Making a bootstrap see the offset charge of a circuit of four Josephson junctions on three islands

Superconducting islands 1, 2 and 3 and the ground, 0, are joined by the junctions 1–0 (area 0.5), 1–3 (flux phase π), 2–3 and 3–0 (area 0.5). A junction of the default area, 1, has capacitance C and Josephson energy 0.5, in units of e²/2C. A further capacitance C joins each of 1–2 and 2–3. H = 4(n − g)ᵀc⁻¹(n − g) + V, where c is the capacitance matrix in units of C, nⱼ = −i ∂/∂φⱼ counts Cooper pairs, with no cut-off, the offset charges are g = (0.5, 0.5, 0.5), and
  V = −0.25 cos φ₁ − 0.25 cos φ₃ + 0.5 cos(φ₁ − φ₃) − 0.5 cos(φ₂ − φ₃).
Bound the ground energy E₀.

Bounds, including those on the charging energy, ε and the shift, are rounded outwards (lower ones down, upper ones up). Gaps and percentages come from the printed numbers.

Here c = [2.5, −1, −1; −1, 3, −2; −1, −2, 3.5], so the charging energy at g = 0 is (104n₁² + 176n₁n₂ + 160n₁n₃ + 124n₂² + 192n₂n₃ + 104n₃²)/23. With the offsets it is (104n₁² + 176n₁n₂ + 160n₁n₃ + 124n₂² + 192n₂n₃ + 104n₃² − 272n₁ − 308n₂ − 280n₃ + 215)/23. With uⱼ = exp(iφⱼ), n − g has the same commutators as n, so squares alone can't prove more than the ground energy at g = 0. But charges are integers, which makes each of these products P nonnegative:
  n₁(n₁ − 1), n₂(n₂ − 1), n₃(n₃ − 1), (n₁ + n₂ − 1)(n₁ + n₂ − 2), (n₁ + n₃ − 1)(n₁ + n₃ − 2), (n₂ + n₃ − 1)(n₂ + n₃ − 2), (n₁ − n₃)(n₁ − n₃ − 1), (n₁ − n₂)(n₁ − n₂ − 1), (n₂ − n₃)(n₂ − n₃ − 1), (n₁ + n₂ + n₃ − 1)(n₁ + n₂ + n₃ − 2)

Subtracting
  0.4n₁(n₁ − 1) + 0.9n₂(n₂ − 1) + 3.7(n₁ + n₂ + n₃ − 1)(n₁ + n₂ + n₃ − 2)
leaves the charging energy (97n₁² + 58n₁n₂ − 102n₁n₃ + 182n₂² + 218n₂n₃ + 189n₃² − 75n₁ − 320n₂ − 247n₃ + 448)/230, which is at least 1.25 for all real n. Its offset can only raise the energy, so E₀ ≥ 1.25 + min ε, where ε is the local energy of any exp F under (97n₁² + 58n₁n₂ − 102n₁n₃ + 182n₂² + 218n₂n₃ + 189n₃²)/230 + V. Take
  F = 0.22 cos φ₁ + 0.12 cos φ₃ − 0.21 cos(φ₁ − φ₃) + 0.42 cos(φ₂ − φ₃)
  ∂₁F = −0.22 sin φ₁ + 0.21 sin(φ₁ − φ₃)
  ∂₂F = −0.42 sin(φ₂ − φ₃)
  ∂₃F = −0.12 sin φ₃ − 0.21 sin(φ₁ − φ₃) + 0.42 sin(φ₂ − φ₃)
  ε = (−128791 − 150560 cos φ₁ − 20160 cos φ₂ − 139912 cos φ₃ + 11737 cos 2φ₁ − 6732 cos(φ₁ + φ₃) + 174332 cos(φ₁ − φ₃) + 70560 cos(φ₁ − φ₂) − 253700 cos(φ₂ − φ₃) + 6804 cos 2φ₃ − 34188 cos(2φ₁ − φ₃) + 36960 cos(φ₁ + φ₂ − φ₃) − 30240 cos(φ₁ − 2φ₃) − 36960 cos(φ₁ − φ₂ + φ₃) + 20160 cos(φ₂ − 2φ₃) + 42777 cos(2φ₁ − 2φ₃) − 70560 cos(φ₁ + φ₂ − 2φ₃) + 67473 cos(2φ₂ − 2φ₃))/1150000
A sum of squares proves ε ≥ −0.5, so E₀ ≥ 0.75. On the charge states (−1, 1, 1), (0, 0, 1), (0, 1, 0), (1, 0, 1), (1, 1, 0), (2, 0, 0),
  H = [87/23, 0, 0.25, 0, 0, 0; 0, 39/23, −0.25, −0.125, 0, 0; 0.25, −0.25, 31/23, 0, −0.125, 0; 0, −0.125, 0, 31/23, −0.25, 0.25; 0, 0, −0.125, −0.25, 39/23, 0; 0, 0, 0, 0.25, 0, 87/23],
and the vector (−0.09, 0.62, 1, 1, 0.62, −0.09) gives E₀ ≤ 1.092.

Level L imposes ⟨O†O⟩ ≥ 0 on products of up to L of V's exponentials, or up to L − 1 and one charge, and ⟨O†PO⟩ ≥ 0 on products of up to L − 1. The duals are checked exactly. The gap is the distance to the best upper bound, relative to the shift E₀(g) − E₀(0) ≈ 1.20.

L | free moments | lower bound without P | with P | gap | seconds
1 | 38 | −0.26 | 0.84 | 0.18 | 0.06
2 | 340 | −0.148 | 1.034 | 0.013 | 6

A trial state with all |nⱼ| ≤ 9 gives E₀ ≤ 1.050. At g = 0, the last bound without P and a similar trial state put E₀(0) in [−0.148, −0.145], so the shift lies in [1.179, 1.198].

kept at level 2 (selected cases) | lower bound | part of the full gain
no P | −0.148 | 0%
only ⟨P⟩ ≥ 0 | 0.955 | 93.3%
only single islands' P | 0.256 | 34.2%
only P = n₁(n₁ − 1) | 0.119 | 22.6%
only P = n₂(n₂ − 1) | 0.029 | 15.0%
only P = n₃(n₃ − 1) | −0.014 | 11.3%
only P = (n₁ + n₂ − 1)(n₁ + n₂ − 2) | −0.148 | 0%
only P = (n₁ + n₃ − 1)(n₁ + n₃ − 2) | −0.148 | 0%
only P = (n₂ + n₃ − 1)(n₂ + n₃ − 2) | −0.148 | 0%
only P = (n₁ + n₂ + n₃ − 1)(n₁ + n₂ + n₃ − 2) | 0.798 | 80.0%
everything | 1.034 | 100%

The last optimum without P has ⟨n⟩ = g, and its least ⟨P⟩ is ⟨(n₁ + n₂ + n₃ − 1)(n₁ + n₂ + n₃ − 2)⟩ = −0.25, which no integer charge allows.

As the first offset varies, with the products P shifted to follow it:

g₁ | E₀, from level 2 and a trial state
0 | [0.0461, 0.0492]
0.1 | [0.0880, 0.0914]
0.2 | [0.2142, 0.2180]
0.3 | [0.4245, 0.4288]
0.4 | [0.7175, 0.7225]